Extended Bose–Hubbard model on the square lattice at filling 1

Each site of the infinite square lattice holds any number of bosons, n = b†b. A site has 4 neighbours.
H = −Σ_⟨ij⟩ K_ij + 0.2 Σ_⟨ij⟩ n_i n_j + Σ u_i, with K_ij = b_i†b_j + h.c. and u = (3/2)n(n − 1).
Bound e, the lowest energy per site at mean density ⟨n⟩ = 1.

Bounds and percentage ranges are rounded outwards (lower ends down, upper ends up). Gaps and other percentages come from the printed numbers.

Anderson's bound writes H as a sum of overlapping cluster Hamiltonians h, each at least its lowest level. A chemical potential handles the density: replacing u by v = u + 0.4n shifts e by 0.4. Each h conserves N = Σ n, so small N can be diagonalized (levels at or near the minimum are rounded down, to certified floors). For the tail of large N, h is bounded by a sum of one-site floors, since ±K_ij ≤ n_i + n_j, and n_i n_j ≥ 0.
A bond has h = −K₁₂ + 0.2n₁n₂ + ¼(v₁ + v₂). On |1, 1⟩, |2, 0⟩ (symmetrized) it is [0.4, −2; −2, 0.95]. For N = 0…5 the lowest levels are 0, −0.9, −1.3439, −1.324, −0.838, 0.116. For whole n the floor is 0.375n² − 1.275n ≥ 0.6n − 2.25 on each end, so h ≥ 0.6N − 4.5, which is at least −0.9 from N = 6 on. So e ≥ −0.4 + 2 × (−1.3439) ≥ −3.088.

For the star of bonds around a site, let h be 0.62u + 0.34n at the centre, plus the mean of 0.38u + 0.84n − 2K + 0.4n n_centre over its 4 neighbours. For N = 0…8 the lowest levels are 0, −0.727, −1.133, −1.368, −1.4774, −1.4783, −1.381, −1.191, −0.912, and none is below −0.547 from there to N = 14. For whole n the floor is 0.93n² − 2.59n ≥ 0.6n − 2.66 on the centre and 0.1425n² − 0.4325n ≥ 0.6n − 1.85 on each of 4 tips, so h ≥ 0.6N − 10.06, which is at least −1.06 from N = 15 on. The stars add up to H with u replaced by u + 1.18n, so e ≥ −1.18 − 1.4783 ≥ −2.659.

Trial states bound e from above. The best Gutzwiller product of one-site states that was found has probabilities P(0), P(1), … ≈ 0.282, 0.476, 0.205, 0.034, 0.003, <0.001, … with |⟨b⟩| = 0.97. From its unrounded amplitudes, on-site energy 0.976, neighbours' interaction 0.4 and hopping −3.793 give e ≤ −2.417. Products of clusters of 2 sites, holding 1/4 of the bonds, give −2.431. Those of 4 sites, holding 1/2 of the bonds, give −2.448.

In the table, a cluster's bonds first have equal weights within a class, each with its share of its ends. Then each u, n, K_ij and n_i n_j gets its own weight. The chemical potential is optimized for every entry. Sectors up to the listed N are certified one by one, on symmetric states, which hold the lowest level by Perron–Frobenius. A double star is a bond and every bond that touches it. An asterisk means that the tail's floor is reached, so a higher N could do better. Gaps from the reweighted bounds to −2.448 are relative to T = 3.79, the size of the hopping energy in the cluster product.
clusters | sites | N ≤ | states in the largest sector | e ≥ (equal) | e ≥ (reweighted) | gap | seconds
bonds | 2 | 24 | 13 | −3.088 | −3.088 | 17% | 0.05
4-rings | 4 | 12 | 72 | −2.744 | −2.744 | 7.8% | 0.05
stars | 5 | 15 | 295 | −2.665 | −2.659 | 5.6% | 0.3
two 4-rings on one bond | 6 | 18 | 8536 | −2.655 | −2.638 | 5.0% | 1
double stars | 8 | 23 | 56805 | −2.610 | −2.588* | 3.7% | 15

For the double stars, leaving the weights of n, of u or of the bonds unoptimized gives −2.589, −2.599 or −2.606. With all weights free, also making equivalent sites agree on every P(n) up to n = 4 adds nothing visible. Thus −2.588 ≤ e ≤ −2.448, and the Gutzwiller bound is too high by 0.81% to 4.6% of T.

With the hopping scaled by s, using reweighted stars:
s | e ≥ | Gutzwiller e ≤ | its largest |⟨b⟩|
1/4 | 0.060 | 0.199 | 0.80
1/2 | −0.773 | −0.583 | 0.93
3/4 | −1.701 | −1.480 | 0.96
5/4 | −3.631 | −3.373 | 0.98
3/2 | −4.610 | −4.340 | 0.99
2 | −6.583 | −6.295 | 0.99
As e is concave in s, the true hopping energy at s = 1 is at least (−6.583 + 2.448)/1 = −4.135 and at most (−2.448 + 0.773)/0.5 = −3.35.